Free energy of the spin-½ XYZ model on the CdSO₄ net with two types of bond at T = 12

The infinite CdSO₄ net has sites A and B in each cell (x,y,z). With a bare letter meaning cell 0, the bonds of type 1 are the translates of A–A(0,1,0), A–B and A–B(0,0,−1); those of type 2 are the translates of B–B(1,0,0). Each site has Pauli matrices X, Y, Z, and H is the sum of −XᵢXⱼ − 2 YᵢYⱼ − 4 ZᵢZⱼ over bonds of type 1 and −(1/2) XᵢXⱼ − YᵢYⱼ − 2 ZᵢZⱼ over bonds of type 2. Bound f = −T ln tr e^(−H/T) per site.

Bounds are rounded outwards (lower ones down, upper ones up). Gaps and their scale Δ come from the printed numbers, and Δ is rounded up.

Cover the lattice with copies of a tile of N sites. The product of their Gibbs states gives Nf ≤ −T ln tr e^(−H_tile/T) + ⟨cut bonds⟩ (Gibbs–Bogoliubov).

The tile 1 = A, 2 = B has these levels.
even number of ↓: on ↑↑, ↓↓, [−4, 1; 1, −4] gives −5, −3
odd number of ↓: on ↑↓, ↓↑, [4, −3; −3, 4] gives 1, 7
The trace is e^(5/12) + e^(1/4) + e^(−1/12) + e^(−7/12) ≈ 4.279, and the cut bonds average zero, so f ≤ −8.7223.

The tile 1 = A(0,−1,0), 2 = B(0,−1,0), 3 = A, 4 = B, repeated by (1,0,0), (0,2,0) and (0,0,1), has these levels.
even number of ↓: the characteristic polynomial has the factor E⁴ − 210E² − 576E + 945, and the levels are −12.579, −4 − √65, 4 − √73, −4.167, 1.156, −4 + √65, 4 + √73, 15.590
odd number of ↓: −7, 1 − 2√10, 2 − √41, −1 − 2√2, −1 + 2√2, 3, 1 + 2√10, 2 + √41
With them unrounded, the trace is e^(1.05) + e^(1.01) + e^(7/12) + e^(0.44) + e^(0.38) + … ≈ 19.553, so f ≤ −8.9193.

These are the bounds from the tiles found to keep the most squared coupling, with times that leave out that search.
N | bonds kept | f ≤ | time
2 | 1 of 4 | −8.7223 | <0.01 s
4 | 3 of 8 | −8.9193 | <0.01 s
6 | 5 of 12 | −8.9834 | <0.01 s
8 | 8 of 16 | −9.1155 | 0.01 s

Now order the sites by z, then y, then x, then letter. Give each a shield, a few earlier sites, and let h be its bonds to earlier sites. By strong subadditivity, f is at least the mean over sites of ⟨h⟩ − T[S(site and shield) − S(shield)]. Each term alone is at least −T ln λmax(R), where R is e^(−h/T) traced over the site.
A has the earlier neighbours A(0,−1,0), B(0,0,−1), and R has eigenvalues 2.000, 2.120, 2.470, 2.557. Its shield then grows by B(0,1,−1), B(−1,0,0), B(0,2,−1).
B has the earlier neighbours A, B(−1,0,0), and R has eigenvalues 2.034, 2.096, 2.268, 2.310. Its shield then grows by B(0,−1,0), A(1,−1,0), B(1,0,−1).
So −6 ln(2.557 × 2.310) gives f ≥ −10.66. The Markov entropy decomposition instead minimizes that mean over density matrices that agree wherever their images under H's symmetries overlap, with shields grown to k sites. Its gap to the best tiling's f ≤ −9.1155 is given relative to Δ = 1.44, the most that the best lower bound lets f lie below −T ln 2.
k | unknown averages | f ≥ | gap/Δ | time
2 | 15 | −10.3448 | 85% | 0.07 s
3 | 66 | −9.9990 | 61% | 0.1 s
4 | 249 | −9.8402 | 50% | 0.5 s
5 | 1020 | −9.7485 | 44% | 7 s

These are some uncertified averages in the density matrices that attain those bounds.
average | k = 2 | k = 3 | k = 5
⟨XX⟩ on A, A(0,1,0) | 0.006 | 0.012 | 0.020
⟨YY⟩ on A, A(0,1,0) | 0.076 | 0.080 | 0.114
⟨ZZ⟩ on A, A(0,1,0) | 0.507 | 0.461 | 0.403
⟨XX⟩ on A, B | 0.006 | 0.016 | 0.020
⟨YY⟩ on A, B | 0.073 | 0.100 | 0.110
⟨ZZ⟩ on A, B | 0.507 | 0.420 | 0.385
⟨XX⟩ on B, B(1,0,0) | 0.007 | 0.012 | 0.013
⟨YY⟩ on B, B(1,0,0) | 0.049 | 0.070 | 0.044
⟨ZZ⟩ on B, B(1,0,0) | 0.503 | 0.418 | 0.284

With translations as the only lattice symmetry, k = 4 gives −9.8504. For comparison, the high-temperature series −T ln 2 − (273/16)T⁻¹ + (25/2)T⁻² + (18907/128)T⁻³ is no bound. It is set beside the bounds on f here.
T | k = 4 ≥ | tiles ≤ | series
48 | −33.629 | −33.485 | −33.620
24 | −17.363 | −17.055 | −17.314
12 | −9.841 | −9.115 | −9.567
6 | −7.314 | −5.591 | −5.972
3 | −7.062 | −4.424 | −0.907